Heat-bath dynamics of the paths of a 3-state Markov chain

A doubly infinite sequence of the letters a, b, c is a stationary Markov chain, whose transition matrix is [[2,2,2], [3,2,1], [2,3,1]]/6. At rate 1 each site is redrawn given all the others. Bound the generator's gap Δ in equilibrium.

All bounds are rounded outwards (lower ones down, upper ones up). The percentage width comes from the printed bounds, as does the percentage after “at least”, which is rounded down.

Minus the generator is H = Σhᵢ, with projectors hᵢ = 1 − (conditional average over site i). In each context, with a dot for that site, the odds of a:b:c are
2:3:2 in a·a
2:2:3 in a·b
2:1:1 in a·c
3:3:1 in b·a
6:4:3 in b·b
6:2:1 in b·c
4:9:2 in c·a
4:6:3 in c·b
4:3:1 in c·c

Path coupling gives Δ ≥ κ if a one-site difference between two copies always heals faster, by κ, than it spreads. The difference heals at rate 1, and spreads at the total variation by which it shifts a neighbour's law. When the site beyond is a, b, c, that is:
difference | left | right | worst total
a/b | 1/7, 11/91, 9/65 | 1/7, 18/91, 1/6 | 31/91
a/c | 3/14, 5/21, 7/30 | 6/35, 18/91, 1/8 | 17/39
b/c | 3/14, 8/39, 5/26 | 6/35, 2/13, 1/6 | 27/70
So κ = 1 − 17/39 = 22/39.

H² is H plus anticommutators, and only nearby ones can be negative. They obey {hᵢ,hⱼ} ≥ −c(hᵢ + hⱼ), with c the largest canonical correlation below 1 between the two sites, given the rest. The leading cases, one for each nonzero value:
context | joint weights | c²
a··a | [[4,6,4], [6,6,2], [4,9,2]] | 144060x² − 7987x + 108 = 0, x = 0.0321
a··b | [[4,4,6], [6,4,3], [4,6,3]] | (91x − 2)(637x − 27) = 0, x = 27/637
a··c | [[4,2,2], [6,2,1], [4,3,1]] | 14112x² − 721x + 9 = 0, x = 0.0294
b··a | [[12,18,12], [12,12,4], [4,9,2]] | 601965x² − 29729x + 324 = 0, x = 0.0332
b··b | [[12,12,18], [12,8,6], [4,6,3]] | 107653x² − 6448x + 72 = 0, x = 0.0451
b··c | [[12,6,6], [12,4,2], [4,3,1]] | 58968x² − 2770x + 27 = 0, x = 0.0332
c··a | [[8,12,8], [18,18,6], [4,9,2]] | 0.0330
c··b | [[8,8,12], [18,12,9], [4,6,3]] | 230685x² − 13897x + 162 = 0, x = 0.0444
c··c | [[8,4,4], [18,6,3], [4,3,1]] | 4160x² − 201x + 2 = 0, x = 0.0343
So c ≤ 0.213: H² ≥ (1 − 2c)H gives Δ ≥ 0.574.

The transfer matrix on a, b, c is [[2,2,2], [3,2,1], [2,3,1]]/6. From (x − 1)(36x² + 6x + 1) = 0 its top eigenvalue is 1, with left vector (17, 16, 10) and right (1, 1, 1). So P(aa) = 17/129, P(ab) = 17/129, P(ac) = 17/129, P(ba) = 8/43, P(bb) = 16/129, P(bc) = 8/129, P(ca) = 10/129, P(cb) = 5/43, P(cc) = 5/129.

Upper bounds. A test function Σₓe^(ikx)uₓ gives Δ ≤ f/S, its Dirichlet form over its variance, per site. Below, [w] is 1 where the string w occurs and 0 elsewhere. For u = [a] − [c] at k = π, f sums probability × rate × |change|² over one direction of each move that contributes: a(b→a)a 17/258 × 2/7 × 1; a(b→a)b 17/387 × 2/7 × 1; a(b→a)c 17/774 × 1/2 × 1; a(c→a)a 17/387 × 2/7 × 4; a(c→a)b 17/258 × 2/7 × 4; a(c→a)c 17/774 × 1/2 × 4; a(c→b)a 17/387 × 3/7 × 1; a(c→b)b 17/258 × 2/7 × 1; a(c→b)c 17/774 × 1/4 × 1; b(b→a)a 8/129 × 3/7 × 1; b(b→a)b 16/387 × 6/13 × 1; b(b→a)c 8/387 × 2/3 × 1; b(c→a)a 8/387 × 3/7 × 4; b(c→a)b 4/129 × 6/13 × 4; b(c→a)c 4/387 × 2/3 × 4; b(c→b)a 8/387 × 3/7 × 1; b(c→b)b 4/129 × 4/13 × 1; b(c→b)c 4/387 × 2/9 × 1; c(b→a)a 5/86 × 4/15 × 1; c(b→a)b 5/129 × 4/13 × 1; c(b→a)c 5/258 × 1/2 × 1; c(c→a)a 5/387 × 4/15 × 4; c(c→a)b 5/258 × 4/13 × 4; c(c→a)c 5/774 × 1/2 × 4; c(c→b)a 5/387 × 3/5 × 1; c(c→b)b 5/258 × 6/13 × 1; c(c→b)c 5/774 × 3/8 × 1. S is the Fourier sum of the covariances at all distances, and both come from unrounded values. The best few distinct bounds from each length of string, with k the best multiple of π/2 or π/3 for each u:
u | mean | covariance at distance 0, 1, … | k | S | f | Δ ≤
[a] | 17/43 | 442/1849, −136/5547, −85/33282 | π | 374/1333 | 0.224 | 0.799
[c] | 10/43 | 330/1849, −85/5547, −40/16641 | π | 270/1333 | 0.168 | 0.830
[a] − [b] | 1/43 | 1418/1849, −347/5547, −181/16641 | π | 1150/1333 | 0.7237 | 0.839
[a] − [c] | 7/43 | 1112/1849, −362/5547, −97/16641 | π | 952/1333 | 0.5621 | 0.788
[ac] | 17/129 | 0.114, −289/16641, −136/49923 | 2π/3 | 0.136 | 0.152 | 1.12
[ba] | 8/43 | 280/1849, −64/1849, −20/5547 | 2π/3 | 1784/9245 | 0.2124 | 1.11
[acb] | 17/258 | 0.0615, −289/66564, −289/66564 | 2π/3 | 0.0726 | 0.100 | 1.38
[bac] | 8/129 | 968/16641, −64/16641, −64/16641 | 2π/3 | 0.0686 | 260/2709 | 1.40
Optimizing u on 2, 3, 4, 5 sites (6, 18, 54, 162 parameters, 0.1 s) gives Δ ≤ 0.6701, 0.66971, 0.66969, 0.66969 at k = 2π/3.

Lower bounds. Let εₘ be the least nonzero level of m consecutive terms with the worst fixed boundary. Terms more than 1 apart commute, so their products are ≥ 0, and ‖h‖ ≤ 1. Squaring the block and adding its translates, as Knabe did, then gives Δ ≥ (mεₘ − 1)/(m − 1). Gosset and Mozgunov's weights j(m + 1 − j) on the terms give (35/32)(ε₅ − 1/7) at m = 5. A semidefinite program also finds a γ for which H² − γH splits into positive m-term pieces and positive distant products, so Δ ≥ γ.
m | largest matrix | εₘ ≥ | that boundary | Knabe | Gosset–Mozgunov | unknowns in the program | γ | seconds
2 | 9 | 0.7877 | b…b | 0.5754 | 0.5754 | 27 | 0.6601 | 0.04
3 | 27 | 0.7291 | c…b | 0.593 | 0.595 | 324 | 0.66884 | 0.1
4 | 81 | 0.7115 | a…b | 0.615 | 0.608 | – | not run | 0.03
5 | 243 | 0.7019 | b…b | 0.627 | 0.611 | – | not run | 0.2

So 0.66884 ≤ Δ ≤ 0.66969, a width of 0.13% of the upper bound. The level ε₅ exceeds Δ by at least 4.8%.